The first electron miniband of an InGaAs-based superlattice with four layers in 13.2 nm

At zero in-plane momentum, an electron's envelope u(z) has H = −(d/dz) p (d/dz) + V, with p = (38.1/m) meV nm² for a relative mass m. These model layers repeat without end:

layer | material | d (nm) | V (meV) | m
1 | In0.52Al0.48As | 2 | 520 | 0.075
2 | In0.53Ga0.47As | 4 | 0 | 0.043
3 | In0.52Al0.48As | 1.2 | 520 | 0.075
4 | In0.53Ga0.47As | 6 | 0 | 0.043

Enclose miniband 1 for all Bloch vectors, in meV.

All bounds are rounded outwards (lower ones down, upper ones up). Widths, gaps and percentages come from the printed bounds.

A free (Neumann) cut lets u jump, so it can only lower the levels. A hard (Dirichlet) one forces u = 0, and can only raise them. Neither leaves any dependence on the Bloch vector. Cutting all four interfaces leaves boxes with levels V + p(jπ/d)², from j = 0 if free and j = 1 if hard. Here p ≈ 508, 886, 508, 886 and pπ²/d² ≈ 1253, 547, 3482, 243. Rounded outwards, the free levels start 0, 0 and the hard ones 243, 547.

Cutting through the middles of layers 1 and 3 leaves two wells.

between layers | lowest free levels ≥ | lowest hard levels ≤
1 and 3 | 111.7 | 229.5
3 and 1 | 72.1, 327.9 | 129.9, 534.4

Sorted, these put miniband 1 in [72.1, 129.9] and miniband 2 above 111.7, which doesn't separate them.

Each level is certified by a count. A layer's solution with end values u and w gives ⟨H − E⟩ = a(u² + w²) − 2buw, where q = √(|E − V|/p), a = pq cot qd and b = pq/sin qd (hyperbolic if E < V). Adding these forms gives an exact Schur complement, a cyclic matrix in which neighbouring interfaces couple by −b (the last by +b if u is antiperiodic). So the levels below E number Σ ⌊qd/π⌋, over layers with E > V, plus that matrix's negative pivots (Wittrick–Williams).

By Floquet theory the bottom of miniband 1 is the first periodic level. At E = 83, with p and q unrounded in the later columns:

layer | E − V | q | qd | a | b
1 | −437 | 0.9275 | 1.855 | 494.81 | 151.13
2 | 83 | 0.3061 | 1.224 | 97.93 | 288.33
3 | −437 | 0.9275 | 1.113 | 585.21 | 347.10
4 | 83 | 0.3061 | 1.836 | −73.76 | 281.04

From the interface before layer 1, the diagonal is 421.05, 592.74, 683.14, 511.45 and the corner entry −281.04. These rounded entries have pivots 421, 538, 529, 0.68, of the same signs as the exact ones, so the count is 0 + 0 = 0 and the bottom is above 83.

The top of miniband 1 is the first antiperiodic level. At E = 95.5:

layer | E − V | q | qd | a | b
1 | −424.5 | 0.9141 | 1.828 | 489.00 | 153.20
2 | 95.5 | 0.3283 | 1.313 | 76.63 | 300.82
3 | −424.5 | 0.9141 | 1.097 | 580.91 | 349.01
4 | 95.5 | 0.3283 | 1.970 | −122.65 | 315.69

From the interface before layer 1, the diagonal is 366.35, 565.63, 657.54, 458.26 and the corner entry 315.69. These rounded entries have pivots 366, 502, 477, −1.1, of the same signs as the exact ones, so the count is 0 + 1 = 1 and the top is below 95.5.

Bisecting on the same count gives the levels for each choice of cut:

cut at | bottom ≥ | top ≤ | excess over the last row's width | time
every interface | 0 | 243 | 1863% | –
every barrier | 72.1 | 129.9 | 367% | 0.1 s
middle of layer 1 only | 81.4 | 98.7 | 40% | 66 ms on average
middle of layer 2 only | 81.3 | 98.0 | 35% | –
middle of layer 3 only | 77.4 | 115.0 | 204% | –
middle of layer 4 only | 81.4 | 150.9 | 461% | –
no cut | 83.04 | 95.42 | – | 47 ms

The free cut in layer 3 loses about 5.6 at the bottom. Adding γu² just after it and subtracting γu² just before it changes nothing in the uncut crystal, but makes the bound 81.31 at γ = 64, 83.04 at γ = 130 and 59.43 at γ = 260 meV nm. These γ are chosen from the uncut crystal's edge state, as about half, once and twice its p(du/dz)/u ≈ 128 there.

With no cut, the bottom is also at most 83.05 and the top at least 95.41, so the width lies in [12.36, 12.38]. Miniband 2 starts in [154.93, 154.94], so the gap above lies in [59.51, 59.53].